A ground-state bootstrap for a spin-½ chain with XZX, XZ, ZX and Z terms

Each site n ∈ ℤ has a spin ½, with Pauli matrices Xₙ, Yₙ, Zₙ, and

H = Σₙ [XₙZₙ₊₁Xₙ₊₂ + XₙZₙ₊₁ + ZₙXₙ₊₁ + 0.5 Zₙ].

Without a trial state, bound ⟨Zₙ⟩ and the energy per site, e, in every translation-invariant ground state.

Bounds are rounded outwards (lower ones down, upper ones up). Widths and percentages come from the printed bounds.

A ground state is stationary and no local operator A can lower its energy, so ⟨[H, A]⟩ = 0 and ⟨A†[H, A]⟩ ≥ 0. Here

[H, Xₙ] = 2i(0.5Yₙ + Xₙ₋₁Yₙ + YₙXₙ₊₁ + Xₙ₋₁YₙXₙ₊₁),
[H, Yₙ] = 2i(−0.5Xₙ − Xₙ₋₁Xₙ + Zₙ₋₁Zₙ − XₙXₙ₊₁ + ZₙZₙ₊₁ + Xₙ₋₂Zₙ₋₁Zₙ − Xₙ₋₁XₙXₙ₊₁ + ZₙZₙ₊₁Xₙ₊₂),
[H, Zₙ] = 2i(−Zₙ₋₁Yₙ − YₙZₙ₊₁ − Xₙ₋₂Zₙ₋₁Yₙ − YₙZₙ₊₁Xₙ₊₂).

A semidefinite program over locally translation-invariant density matrices on four spins gives only ⟨Zₙ⟩ ≥ −1. Each line adds one equation, or the real part of one inequality, rescaled and with its strings translated to the origin. It was picked for its gain and brevity, from up to 12 violated ones tried at that step. Its value at the previous optimum and the program's new bound follow. Any last steps that gained almost nothing are left out.
- A = Y₁: ⟨X₁ + 4X₁X₂ − 4Z₁Z₂ + 2X₁X₂X₃ − 2X₁Z₂Z₃ − 2Z₁Z₂X₃⟩ = 0 (was −4.00), and now ⟨Zₙ⟩ ≥ −0.814.
- A = Z₁Y₂ + iZ₁Z₂: ⟨7Z₁ − 2X₁Z₂ − 6Z₁X₂ − 14X₁Z₂X₃ + 4Z₁X₂X₃ + 4X₁Z₂X₃X₄⟩ ≥ 0 (was −10.02), and now ⟨Zₙ⟩ ≥ −0.751.
- A = Y₁X₂: ⟨2X₁ + 3X₁X₂ − Y₁Y₂ + 2X₁X₂X₃ − 2Y₁Y₂X₃ − 2Z₁Z₂X₃ − 2X₁Z₂Z₃X₄⟩ = 0 (was 2.19), and now ⟨Zₙ⟩ ≥ −0.702.
- A = Z₂ + iZ₁Y₂: ⟨4X₁ + Z₁ + 4X₁Z₂ + 8Z₁X₂ + 4Z₁Z₃ + 10X₁Z₂X₃ + 4Z₁Z₃X₄⟩ ≤ −4 (was −2.28), and now ⟨Zₙ⟩ ≥ −0.676.

Starting afresh from ⟨Zₙ⟩ ≤ 1:
- A = Y₁: ⟨X₁ + 4X₁X₂ − 4Z₁Z₂ + 2X₁X₂X₃ − 2X₁Z₂Z₃ − 2Z₁Z₂X₃⟩ = 0 (was −4.00), and now ⟨Zₙ⟩ ≤ 0.814.
- A = Y₁X₂: ⟨2X₁ + 3X₁X₂ − Y₁Y₂ + 2X₁X₂X₃ − 2Y₁Y₂X₃ − 2Z₁Z₂X₃ − 2X₁Z₂Z₃X₄⟩ = 0 (was 0.28), and now ⟨Zₙ⟩ ≤ 0.806.
- A = Y₁Z₂: ⟨2Z₁ − X₁Z₂ + 2Z₁X₃ − 2X₁X₂Z₃ − 2Y₁Y₂Z₃ + 2Z₁Z₂Z₃ + 2X₁Z₂Z₃Z₄ − 2Y₁Y₂Z₃X₄⟩ = 0 (was 0.18), and now ⟨Zₙ⟩ ≤ 0.799.

Starting afresh from e ≤ 2.160:
- A = Y₂ + iX₁X₂: ⟨6X₁ + 3Z₁ + 8X₁Z₂ + 4Y₁Y₂ + 8Z₁X₂ + 4X₁X₃ + 4X₁Y₂Y₃ + 10X₁Z₂X₃⟩ ≤ −4 (was 25.70), and now e ≤ 0.183.
- A = 2X₁ − Z₂ − iZ₁Y₂: ⟨4X₁ + 5Z₁ + 4X₁Z₂ − 8Y₁Y₂ + 16Z₁X₂ + 4Z₁Z₃ − 8X₁X₂Z₃ − 8X₁Y₂Y₃ + 18X₁Z₂X₃ + 4Z₁Z₃X₄⟩ ≤ −4 (was 10.32), and now e ≤ 0.091.
- A = 2X₂ − X₁X₂ − iX₁Y₂: ⟨2X₁ + 7X₁Z₂ + 3Z₁X₂ − Z₁Z₂ + 2X₁X₃ + 4X₁Z₂X₃ − 2X₁Z₂Z₃⟩ ≤ −3 (was 0.29), and now e ≤ −0.0009.

The state may be averaged over complex conjugation and over the Pauli strings that commute with H, which settles many equations. With the remaining ones that fit the window (for single strings A within it), and the inequalities of all A on k adjacent spins, the bounds are as follows. Widths are those of e, relative to the estimate |e| ≈ 2.13132 from the trial state below.

spins | k | equations | ⟨Zₙ⟩ | e | width / |e| | time
3 | 1 | 1 | −0.743 to 0.814 | −2.291 to 0.001 | 108% | 0.06 s
4 | 2 | 6 | −0.551 to 0.786 | −2.160 to −0.335 | 86% | 0.2 s
5 | 3 | 28 | −0.5297 to −0.513 | −2.13582 to −2.120 | 0.74% | 2 s
6 | 3 | 120 | −0.5295 to −0.5217 | −2.1358 to −2.1287 | 0.33% | 40 s

A matrix-product state of bond dimension 16 has ⟨Zₙ⟩ = −0.5244 and proves e ≤ −2.13132. On five spins:

conditions | ⟨Zₙ⟩
equations only | −0.718 to 0.718
equations, k = 1 | −0.627 to 0.718
equations, k = 2 | −0.531 to 0.662
equations, k = 3 | −0.5297 to −0.513
e ≤ −2.13132 only | −0.572 to −0.488
equations, k = 3, e ≤ −2.13132 | −0.5297 to −0.5237

The interval from commutators, of width 0.0167, is 5.0 times narrower than the one from the trial energy, of width 0.084. On five spins positivity alone gives e ≥ −2.13614, and commutators raise that to −2.13582, closing about 7% of its gap to −2.13132. Without a trial state, the best bounds are −0.5295 ≤ ⟨Zₙ⟩ ≤ −0.5217 and −2.1358 ≤ e ≤ −2.1287. They come from the first table's row for six spins. The programs' certificates are not printed.